Sharing out the kinetic energy in H₆⁵⁺ as a piece of the simple cubic lattice

Nuclei 1–6, each of charge 1, are fixed at (0,0,1), (0,1,1), (0,2,1), (1,1,0), (1,1,1) and (2,1,1), in units of 1.5. An electron in ℝ³, at distances r₁, …, r₆ from them, has H = −½Δ − 1/r₁ − … − 1/r₆ in atomic units. How well do fragments of fewer than 6 nuclei bound its ground energy E from below?

Bounds are rounded outwards (lower ones down, upper ones up). Gaps, and the percentages of them closed, come from the printed bounds.

The point group Cs makes the sites within {1,3} equivalent. The distances are
site | to 1 | to 2 | to 3 | to 4 | to 5 | to 6
1 | 0 | 1.5 | 3 | 2.60 | 2.12 | 3.35
2 | 1.5 | 0 | 1.5 | 2.12 | 1.5 | 3
4 | 2.60 | 2.12 | 2.60 | 0 | 1.5 | 2.12
5 | 2.12 | 1.5 | 2.12 | 1.5 | 0 | 1.5
6 | 3.35 | 3 | 3.35 | 2.12 | 1.5 | 0

If H is an average of Hamiltonians with charges on fewer sites, E is at least the average of their ground energies, since H's ground state is a trial state for each of these fragments. If each fragment's weight is shared among its images under Cs, it's enough to match the total charges 2 on {1,3}, 1 on {2}, 1 on {4}, 1 on {5} and 1 on {6}. Single atoms do best with charge 6 each and the weights 1/3, 1/6, 1/6, 1/6 and 1/6, which gives E ≥ −18. For more sites, a search with linear programs picks weights, and charges in steps of 0.5. Beyond pairs it skips some sets of sites, favouring the most spread out. Pairs are certified in spheroidal coordinates, larger fragments by Birman–Schwinger.

With nearest-neighbour pairs:
−½Δ − 4/r₁ − 2/r₂ (sites 1.5 apart) ≥ −9.342, weight 1/2
−½Δ − 4/r₄ − 2/r₅ (sites 1.5 apart) ≥ −9.342, weight 1/4
−½Δ − 2/r₅ − 4/r₆ (sites 1.5 apart) ≥ −9.342, weight 1/4
The charges add up: (1/2)(4) = 2 on {1,3}; (1/2)(2) = 1 on {2}; (1/4)(4) = 1 on {4}; (1/4)(2) + (1/4)(2) = 1 on {5}; (1/4)(4) = 1 on {6}. So E ≥ −(1/2)(9.342) − (1/4)(9.342) − (1/4)(9.342) ≥ −9.342.

With all pairs:
−½Δ − 3/r₁ − 3/r₄ (sites 2.60 apart) ≥ −5.682, weight 1/3
−½Δ − 3/r₁ − 3/r₅ (sites 2.12 apart) ≥ −5.997, weight 1/3
−½Δ − 3/r₂ − 3/r₆ (sites 3 apart) ≥ −5.511, weight 1/3
The charges add up: (1/3)(3) + (1/3)(3) = 2 on {1,3}; (1/3)(3) = 1 on {2}; (1/3)(3) = 1 on {4}; (1/3)(3) = 1 on {5}; (1/3)(3) = 1 on {6}. So E ≥ −(1/3)(5.682) − (1/3)(5.997) − (1/3)(5.511) ≥ −5.730.

With triples:
−½Δ − 2/r₁ − 2/r₃ − 2/r₅ (sites 3, 2.12, 2.12 apart) ≥ −4.032, weight 1/2
−½Δ − 2/r₂ − 2/r₄ − 2/r₆ (sites 2.12, 3, 2.12 apart) ≥ −4.032, weight 1/2
The charges add up: (1/2)(4) = 2 on {1,3}; (1/2)(2) = 1 on {2}; (1/2)(2) = 1 on {4}; (1/2)(2) = 1 on {5}; (1/2)(2) = 1 on {6}. So E ≥ −(1/2)(4.032) − (1/2)(4.032) ≥ −4.032.

With quadruples:
−½Δ − 1/r₁ − 2/r₂ − 1.5/r₄ − 2/r₆ (sites 1.5, 2.60, 3.35, 2.12, 3, 2.12 apart) ≥ −4.152, weight 1/2
−½Δ − 1.5/r₁ − 1.5/r₃ − 0.5/r₄ − 2/r₅ (sites 3, 2.60, 2.12, 2.60, 2.12, 1.5 apart) ≥ −3.801, weight 1/2
The charges add up: (1/2)(1) + (1/2)(3) = 2 on {1,3}; (1/2)(2) = 1 on {2}; (1/2)(1.5) + (1/2)(0.5) = 1 on {4}; (1/2)(2) = 1 on {5}; (1/2)(2) = 1 on {6}. So E ≥ −(1/2)(4.152) − (1/2)(3.801) ≥ −3.977.

All 6 nuclei together, with 10 Sturmian shells each, give −3.4992 ≤ E ≤ −3.4919 in 1.4 s. Gaps are measured from −3.4919.
fragments | site sets tried | lower | gap/(−E) | previous gap closed | added time
atoms | 5 | −18 | 415% | – | –
nearest-neighbour pairs | 4 | −9.342 | 168% | 60% | 0.2 s
all pairs | 11 | −5.730 | 64% | 62% | 0.2 s
triples | 9 | −4.032 | 15% | 76% | 8.9 s
quadruples | 7 | −3.977 | 14% | 10% | 15 s

By weight, the chosen pairs are 2.57 apart, against 2.26 over all 15 pairs. Searching again without one pair and its equivalents takes −5.730 to −5.943 for {1,5}, −5.798 for {1,4} and −5.798 for {2,6}. The pair bound lets each fragment choose its own state, with these uncertified moments:
state | ⟨−½Δ⟩ | ⟨1/r⟩ at 1,3 | ⟨1/r⟩ at 2 | ⟨1/r⟩ at 4 | ⟨1/r⟩ at 5 | ⟨1/r⟩ at 6
{1,4}, charges 3, 3 | 4.36 | 1.67 | – | 1.67 | – | –
{1,5}, charges 3, 3 | 4.19 | 1.70 | – | – | 1.70 | –
{2,6}, charges 3, 3 | 4.44 | – | 1.66 | – | – | 1.66
all 6 | 0.85 | 0.567 | 0.930 | 0.697 | 1.07 | 0.510
On average they pay 4.33 of kinetic energy for 10.1 of attraction, where the real state pays 0.85 for 4.3.

The nuclei repel by at least 7.251, so the −5.730 from all pairs, unlike the atoms' bound, puts this geometry above −0.5, the energy of hydrogen and 5 distant bare nuclei.